Two-mode Dicke model of 20 + 1 qubits with a direct dipole coupling

Qubits with Pauli matrices X, Y, Z form groups of N = 20 and 1, and Σₛ sums over group s. They couple to two untruncated modes through q = a + a†, q′ = b + b† and yₛ = ΣₛXᵢ/√Nₛ. In units of a's quantum,
H = a†a + 2.25b†b + Σ₁Zᵢ + 2Σ₂Zᵢ + 0.4qy₁ + 0.4qy₂ + 0.2q′y₂ + 0.5y₁y₂.
Enclose the ground energy E over all spin sectors, and ⟨q²⟩.

Bounds and percentage ranges are rounded outwards (lower ends down, upper ends up), and product states' energies are rounded up. Gaps and percentage errors come from the printed numbers.

With |A|² = A†A, a†a = |a − a†|²/4 + q²/4 − 1/2, so the commuting coordinates x = (q, q′, y₁, y₂) have the potential xᵀKx/4, with K = [1, 0, 0.8, 0.8; 0, 2.25, 0, 0.4; 0.8, 0, 0, 1; 0.8, 0.4, 1, 0]. The qubits' splittings are Δ = 2, 4. If each group were an oscillator (Holstein–Primakoff), the squared frequencies would be the eigenvalues of diag(1, 2.25, 2, 4)(K + diag(0, 0, 2, 4)), so z⁴ − 26.0625z³ + 177.0325z² − 393.63z + 175.9032 = 0 and z ≈ 0.590, 3.51, 5.01, 17.0. The unrounded roots estimate E as (Σ√z − 9.25)/2 − 22 ≈ −22.1264. A product state with ⟨X⟩ = 0, 0, and each mode in its best Gaussian state, gives E ≤ −22.0000. Ritz's method on 15872 permutation-symmetric states about it gives E ≤ −22.1232, a gain of C ≈ 0.123.

From below, subtract |A|²/4 for one operator A on each mode and each qubit, as if the ground state were a Gaussian in x.
For a: A = (a − a†) + 0.888q − 0.01q′ + 0.252y₁ + 0.15y₂. Its commutator leaves (0.888 − 1)/2 = −0.056.
For b: A = 1.5(b − b†) − 0.015q + 1.494q′ − 0.014y₁ + 0.099y₂. Its commutator leaves (2.241 − 2.25)/2 = −0.0045.
For a qubit of group 1: A = −icY + 1.42(X − y₁/√20) + (0.355q − 0.013q′ + 1.359y₁ + 0.233y₂)/√20. Its own X has the weight 1.42 + (1.359 − 1.42)/20 = 1.41695, so c = 2/1.41695 ≈ 1.411482 makes the commutator supply Z. In the sum over the group, Σ(X − y/√N)² = N − y² and its cross terms cancel, so the group costs 20(c² + 1.42²)/4 ≤ 20.0435.
For the single qubit: A = −icY + 0.289q + 0.127q′ + 0.32y₁ + 2.023y₂, with c = 4/2.023. Adding 2.045²(y₂² − 1)/4 = 0 makes its cost (c² + 2.045²)/4 ≤ 2.0229.
Let W's rows be the linear forms in x that end each A. What is left of K is
K + diag(0, 0, 1.42², 2.045²) − WᵀW = [0.001685, −0.000798, 0.001089, 0.000923; −0.000798, 0.001566, 0.000463, −0.000298; 0.001089, 0.000463, 0.003419, −0.000421; 0.000923, −0.000298, −0.000421, 0.002906].
That is positive semidefinite, with the nonzero pivots 0.0017, 0.0012, 0.0019, 0.0017, so E ≥ −0.056 − 0.0045 − 20.0435 − 2.0229 = −22.1269.

With more digits, and with parts of W left out:
restriction | lower bound | gap/C | time
no x in the modes' A (adiabatic) | −23.668 | 13 | 10 ms
W diagonal | −22.944 | 6.7 | 10 ms
no q or q′ in the qubits' A | −22.359 | 1.9 | 10 ms
no y in the modes' A | −22.155 | 0.26 | 10 ms
no restriction | −22.1244 | 0.0098 | 10 ms
The oscillator estimate is too low by 1.6% to 2.7% of C.

Re-optimized squares give H + 0.05q² ≥ −22.067 and H − 0.01q² ≥ −22.1369. Subtracting E ≤ −22.1232 and dividing shows 1.124 ≤ ⟨q²⟩ ≤ 1.37 in the ground state, where a's vacuum has 1.

With one thing changed, and C taken afresh in each row:
change | product state's ⟨X⟩ | its energy | oscillator estimate | E | gap/C
mode–qubit couplings × 0.25 | 0, 0 | −22.00000 | −22.04801 | [−22.04719, −22.04677] | 0.0090
× 0.5 | 0, 0 | −22.00000 | −22.06230 | [−22.06131, −22.06079] | 0.0086
× 0.75 | 0, 0 | −22.00000 | −22.08750 | [−22.08615, −22.08544] | 0.0083
× 1.5 | 0, 0 | −22.0000 | −22.2859 | [−22.2773, −22.2716] | 0.021
× 2 | 0.741, 0.887 | −24.234 | unstable | [−24.600, −24.342] | 2.4
each N × 4 | 0, 0 | −88.00000 | −88.12641 | [−88.12588, −88.12555] | 0.0026
each N × 20 | 0, 0 | −440.000000 | −440.126409 | [−440.126304, −440.126233] | 5.6e-4